The monomer–dimer gas on a two-dimensional net with coordination 3, 6 and 7

The infinite net has sites A, B, C and D in each cell (r₁,r₂). The bonds are A–B, A–C, A–C(−1,0), A–C(0,−1), A–D(−1,0), A–D(0,−1), B–C, B–D, C–D, C–D(−1,0), C–D(0,−1) and their translates, where a bare letter means cell 0. Dimers cover bonds, no two sharing a site, with activity z = 2. Bound the pressure p = lim (ln Z)/N per site.

Bounds are rounded outwards (lower ones down, upper ones up). Gaps and percentages come from the printed numbers.

By Heilmann–Lieb the matching polynomial's roots are real, with squares x ≤ 4(7 − 1) = 24. So p is the mean of g(x) = ½ ln(1 + 2x), whose derivatives alternate in sign. By Godsil, ⟨xᵏ⟩ counts closed walks of length 2k on the tree of self-avoiding paths.

From A or D, the paths of 1, 2, … steps number 6, 30, 132, 570, 2434, and the closed walks of 2, 4, … steps 6, 6² + 2 + 3×6 + 2×5 = 66, 6³ + 2×6×30 + 2² + 3×6² + 2×5² + 132 = 870, then 12480 and 187970.
From B, the paths of 1, 2, … steps number 3, 16, 82, 364, 1572, and the closed walks of 2, 4, … steps 3, 3² + 2×5 + 6 = 25, 3³ + 2×3×16 + 2×5² + 6² + 82 = 291, then 3909 and 56591.
From C, the paths of 1, 2, … steps number 7, 32, 142, 608, 2580, and the closed walks of 2, 4, … steps 7, 7² + 6×5 + 2 = 81, 7³ + 2×7×32 + 6×5² + 2² + 142 = 1087, then 15721 and 237891.
With six rings of 3 bonds per cell, the mean first departs from that on the tree of all non-reversing paths at k = 3: 1577/2 − 6×6/4 = 1559/2.

For k = 0, 1, …, the moments mₖ = ⟨xᵏ⟩ begin 1, 11/2, 119/2, 1559/2, 22295/2, 335211/2, 5206217/2, 82719543/2. The means of (24 − x)xᵏ begin 37/2, 145/2, 1297/2, 15121/2, 199869/2, 2838847/2.

A Gauss, Radau or Lobatto rule replaces the spectrum by a few weighted nodes with the same moments up to order K, fixing none, one or both ends of x's range as nodes. The others are the roots of a polynomial that is orthogonal under the weight which vanishes at those ends. The rule integrates a Hermite interpolant of g, whose remainder has one sign, so rules with a node at 0 give lower bounds and the others upper bounds.
K = 1: Lobatto gives (37/48) g(0) + (11/48) g(24), so p ≥ 0.445.
   Gauss gives g(11/2), so p ≤ 1.243.
K = 2: Radau gives (117/238) g(0) + (121/238) g(119/11), so p ≥ 0.792.
   Radau gives 0.9213 g(145/37) + (117/1486) g(24) ≈ 1.004 + 0.153, so p ≤ 1.157.
K = 3: Lobatto gives 0.4331 g(0) + 0.5384 g(1297/145) + (249/8732) g(24) ≈ 0 + 0.791 + 0.055, so p ≥ 0.846.
   Gauss, from the roots of 13x² − 201x + 332, gives 0.69065 g(1.8804) + 0.30935 g(13.581) ≈ 0.5389 + 0.5163, so p ≤ 1.056.
K = 4: Radau, from the roots of 83x² − 1659x + 6184, gives (999/3092) g(0) + 0.4640 g(4.957) + 0.21289 g(15.031) ≈ 0 + 0.5545 + 0.3657, so p ≥ 0.920.
   Radau, from the roots of 749x² − 10317x + 14176, gives 0.6410 g(1.548) + 0.3489 g(12.23) + 0.01009 g(24) ≈ 0.452 + 0.565 + 0.020, so p ≤ 1.037.
K = 5: Lobatto, from the roots of 127584x² − 2342267x + 7646363, gives 0.2963 g(0) + 0.4527 g(4.247) + 0.2474 g(14.11) + 0.003581 g(24) ≈ 0 + 0.5094 + 0.4175 + 0.0070, so p ≥ 0.933.
   Gauss, from the roots of 3996x³ − 98509x² + 585885x − 475964, gives 0.5201 g(0.9619) + 0.3243 g(7.786) + 0.1556 g(15.90) ≈ 0.279 + 0.455 + 0.272, so p ≤ 1.006.

Gaps are relative to the last row's midpoint, p ≈ 0.976, and K = 9 is skipped.
K | p ≥ | p ≤ | gap/p
6 | 0.956 | 1.000 | 4.5%
7 | 0.960 | 0.989 | 3.0%
8 | 0.968 | 0.987 | 1.9%
10 | 0.9730 | 0.9806 | 0.78%
11 | 0.9737 | 0.9787 | 0.51%
These rules and 11 exact moments took 2 s. The Mayer series begins 11/2 − 119/2 + 3118/3 − 22295 ≈ −21310, with growing terms. Over a range of z, K = 8 gives:
z | p ≥ | p ≤
1/2 | 0.52590 | 0.52682
1 | 0.7328 | 0.7379
2 | 0.968 | 0.987
4 | 1.223 | 1.267
8 | 1.490 | 1.574
20 | 1.853 | 2.004

The covered share of the sites is ρ = ⟨zx/(1 + zx)⟩. Its derivatives in x alternate too, and the rules without the top node are Padé approximants. These are the first few.
ρ ≤ 11z/(2 + 11z) ≤ 0.9167
ρ ≥ 121z/(22 + 238z) ≥ 0.4859
ρ ≤ (143z + 664z²)/(26 + 402z + 664z²) ≤ 0.8440
ρ ≥ (913z + 8372z²)/(166 + 3318z + 12368z²) ≥ 0.6275
ρ ≤ (43956z + 608075z² + 951928z³)/(7992 + 197018z + 1171770z² + 951928z³) ≤ 0.7978
K = 11 gives 0.727 ≤ ρ ≤ 0.748. The Bethe approximation, which ignores rings, gives p ≈ 0.9801, and that lies 0.14% of p above the upper bound.